Sturmian bounds for Li₃H₃¹¹⁺ as a trigonal antiprism

Nuclei 1–3 (charge 1) are at height z = 0.4, 0.48 from the z axis, at azimuths 0°, 120° and 240°; nuclei 4–6 (charge 3) are at height z = −0.4, 0.48 from the z axis, at azimuths 60°, 180° and 300°. They are held fixed. An electron in ℝ³, at distances r₁, …, r₆ from them, has H = −½Δ − 1/r₁ − 1/r₂ − 1/r₃ − 3/r₄ − 3/r₅ − 3/r₆ in atomic units. We enclose its ground energy E.

Bounds are rounded outwards (lower ones down, upper ones up), and the ratios Mv/v up for E's lower bound and down for its upper one. Gaps and percentages of −E come from the printed bounds.

The point group C₃v makes the sites within {1–3} and {4–6} equivalent. The table gives the distances Rᵢⱼ, the potential of the other charges Zⱼ, and ⟨H⟩ (rounded up) in each nucleus's own 1s orbital. Distances, overlaps and matrices are shown rounded, but used unrounded.
site | to 1 | to 2 | to 3 | to 4 | to 5 | to 6 | Σ Zⱼ/Rᵢⱼ | 1s energy
1 | 0 | 0.831 | 0.831 | 0.933 | 1.25 | 0.933 | 11.2 | −8.53
4 | 0.933 | 0.933 | 1.25 | 0 | 0.831 | 0.831 | 10.2 | −14.4
Site 4 gives E ≤ −14.4, and merging all 12 units of charge gives E ≥ −72.

In the inner product of −½Δ + k²/2, k/rᵢ = Σₙ Pᵢₙ/n, where Pᵢₙ projects on the n² Sturmians of shell n about site i (hydrogen orbitals, all with exponent k). So H ≥ −k²/2 exactly when K = Σ ZᵢPᵢₙ/n is at most k (Birman–Schwinger). Past shell N, replacing 1/n by 1/(N+1) raises K and gives a lower bound on E, while replacing it by 0 gives an upper bound. As Σₙ Pᵢₙ = 1, either leaves a finite matrix.

For N = 1, K ≤ 6 + ½Σ ZᵢPᵢ₁, and that sum's nonzero eigenvalues are those of Mᵢⱼ = S(Rᵢⱼ)Zⱼ, with the overlap S(R) = (1+kR)e^(−kR). For a positive v, the top one lies between the least and greatest (Mv)ᵢ/vᵢ (Collatz–Wielandt). At k = 7.6, S(0.831) = 0.013, S(0.933) = 0.0067 and S(1.25) = 0.00079. Here are M, with its columns summed over equivalent sites, and a v:
M | 1–3 | 4–6 | v | Mv/v
1 | 1.026 | 0.043 | 1 | 1.070
4 | 0.014 | 3.079 | 1 | 3.094
So K ≤ 6 + 3.094/2 ≤ 7.6, and E ≥ −28.88.
For the upper bound, K ≥ Σ ZᵢPᵢ₁. At k = 3.95, S(0.831) = 0.161, S(0.933) = 0.118 and S(1.25) = 0.043. With v = 1 on {4–6} alone the least ratio is 3.963. So K reaches 3.963 ≥ 3.95, and E ≤ −7.80125.

More shells, with k tuned, give these bounds in interval arithmetic. Only functions invariant under C₃v are needed, as the ground state is positive.
N | functions | tail 12/(N+1) | lower | upper | gap/(−E) | time
1 | 2 | 6 | −28.5 | −8.0 | 123% | 40 ms
2 | 8 | 4 | −19.4 | −11.7 | 46% | 40 ms
3 | 20 | 3 | −17.3 | −14.8 | 15% | 40 ms
4 | 40 | 12/5 | −16.90 | −16.14 | 4.6% | 30 ms
6 | 112 | 12/7 | −16.72 | −16.48 | 1.4% | 50 ms
8 | 240 | 4/3 | −16.67 | −16.55 | 0.72% | 0.1 s
12 | 728 | 12/13 | −16.637 | −16.602 | 0.21% | 1.1 s
16 | 1632 | 12/17 | −16.630 | −16.613 | 0.10% | 4.9 s
17 | 1938 | 2/3 | −16.629 | −16.614 | 0.090% | 7.8 s
From N = 8 to 17 the gap falls like N^−2.8. The upper bound passes site 4's −14.4 by N = 3. An uncertified Ritz calculation in 321 Gaussians gives −16.623.

A cut only misprices the weight beyond it. Here, uncertified, are the N = 17 trial state's weights ⟨Pᵢₙ⟩ in percent, the Gaussians' ⟨1/rᵢ⟩ = −∂E/∂Zᵢ, and the same derivative of the N = 2 lower bound.
site | n=1 | 2 | 3 | 4 | 5 | 6 | n>6 | ⟨1/rᵢ⟩ | at N=2
1 | 1.6 | 10.9 | 31.6 | 35.2 | 11.7 | 2.3 | 6.7 | 1.10 | 1.79
4 | 26.7 | 29.5 | 27.7 | 10.6 | 1.4 | 1.3 | 2.8 | 2.00 | 3.03
So ⟨−½Δ⟩ ≈ −16.62 + 3×1.10 + 9×2.00 ≈ 4.7. Cutting only some sites from 12 shells to 2 drops the lower bound from −16.64 to −17.69 for {4–6} (6.3% of −E) and −17.49 for {1–3} (5.1%).

Taking one nucleus away, with the others fixed, releases its repulsion less the rise in E:
removed | N | new E | repulsion lost | net energy released
1 | 10 | [−15.571, −15.518] | [11.237, 11.238] | [10.126, 10.195]
4 | 10 | [−12.132, −12.079] | [30.482, 30.483] | [25.932, 26.001]
Losing nucleus 4 provably releases most among these.